Bound states of a waveguide junction with three leads

← A · · ·
· B C · ↑
· · D E F
G H I · ·
J · K L ·
· · ↓ · ·

The lettered columns are 5, 3, 4, 3 and 4 wide, and the rows, from the top, 4, 3, 4, 5 and 3 high. Each arrow continues its row or column to infinity. With hard walls, bound the eigenvalues λₙ of −∇² below the continuum.

Bounds are rounded outwards (lower ones down, upper ones up). Gaps and binding energies come from the printed numbers.

The leads are 4 wide, so the continuum's edge is π²/16 = 0.6168503. Hersch's method gives each shared border its own number p, and adds p∫ψ² over that border to the energy on one side and −p∫ψ² on the other, which changes nothing in total. Each piece then separates into intervals with these Robin coefficients at their ends (∞ at walls), and λ₁ is at least the lowest piece's level. The table gives each interval's two coefficients and its ground state, with rounded constants and coordinates measured within the piece, and adds up the exact levels, each rounded down.

piece | x ends: ground state | y ends: ground state | level ≥
A | (0.55, ∞): sin(0.737(3−x)) | (−0.5, ∞): sinh(0.479(4−y)) | 0.543 − 0.230 = 0.313
B | (∞, −0.5): sinh(0.429x) | (∞, 0.5): sin(0.725y) | −0.185 + 0.525 = 0.340
C | (0.5, ∞): sin(0.572(4−x)) | (−0.3, ∞): sin(0.181(3−y)) | 0.327 + 0.032 = 0.359
D | (∞, 0.5): sin(0.572x) | (−0.1, 0.3): sin(0.125(4−y) + 0.40) | 0.327 + 0.015 = 0.342
E | (−0.5, 0.2): cosh(0.520(3−x) + 0.41) | (∞, ∞): sin(πy/4) | −0.271 + 0.616 = 0.345
F | (−0.2, ∞): sin(0.190(4−x)) | (∞, 0.55): sin(0.582y) | 0.036 + 0.338 = 0.374
G | (∞, 0): sin(πx/10) | (0.4, ∞): sin(0.458(5−y)) | 0.098 + 0.209 = 0.307
H | (0, −0.2): cosh(0.287x) | (∞, ∞): sin(πy/5) | −0.083 + 0.394 = 0.311
I | (0.2, ∞): sin(0.490(4−x)) | (0.3, 0.1): cos(0.251y − 0.87) | 0.239 + 0.062 = 0.301
J | (∞, ∞): sin(πx/5) | (∞, −0.4): sinh(0.263y) | 0.394 − 0.070 = 0.324
K | (∞, 0.8): sin(0.620x) | (0.55, −0.3): sinh(0.257y + 0.51) | 0.384 − 0.066 = 0.318
L | (−0.8, ∞): sinh(0.786(3−x)) | (∞, ∞): sin(πy/3) | −0.618 + 1.096 = 0.478

The leads at A, F and K, with p = −0.55, have π²/16 − 0.55² ≥ 0.314. So λ₁ ≥ 0.301.

Cutting off a lead 1.5 widths down with a Robin wall of coefficient κ leaves a tail that costs at least its threshold minus κ². So λₙ is at least the smaller of that and the cut region's n-th level, which finite elements bound by Lehmann–Goerisch. The same functions, with tails that decay at the rate κ, give upper bounds. Binding is the edge minus the upper bound.

n | κ | lower | upper | binding/edge | gap/binding
1 | 0.5037 | 0.363008 | 0.363018 | 41.1% | 0.0039%
2 | 0.4094 | 0.449172 | 0.449189 | 27.2% | 0.010%
3 | 0.3095 | 0.520994 | 0.521016 | 15.5% | 0.023%
4 | 0.1403 | 0.597147 | 0.597157 | 3.19% | 0.051%
5 | 0.01486 | 0.616614 | 0.616629 | 0.036% | 6.8%

Neumann cuts at the arrows' tails leave level 6 at or above 0.6786, so exactly five levels lie below the edge. The maps give the trial probabilities in percent (uncertified), with the sign of ψ, or ± where both signs matter.

n = 1, with under 1% in the leads:
 · <1  ·  ·  ·
 · <1 <1  ·  ·
 ·  ·  5  1 <1
30 28 29  ·  ·
 4  ·  3 <1  ·

n = 2, with 1% in the leads:
  ·  <1   ·   ·   ·
  ·  <1  −2   ·   ·
  ·   · −18  −4  −1
+38  ±3 −22   ·   ·
 +8   ·  −3  <1   ·

n = 3, with 5% in the leads:
  ·  <1   ·   ·   ·
  ·  <1  +6   ·   ·
  ·   · +32 +15  +9
 +5  −3 −13   ·   ·
 +2   · −10  <1   ·

n = 4, with 44% in the leads:
  ·  <1   ·   ·   ·
  ·  <1  −2   ·   ·
  ·   ·  −6  +5 +32
 <1  <1  ±2   ·   ·
 <1   ·  +8  +1   ·

n = 5, with 86% in the leads:
 · <1  ·  ·  ·
 · <1 +1  ·  ·
 ·  · +2 <1 −1
+1 −2 ±1  ·  ·
+1  · +5 <1  ·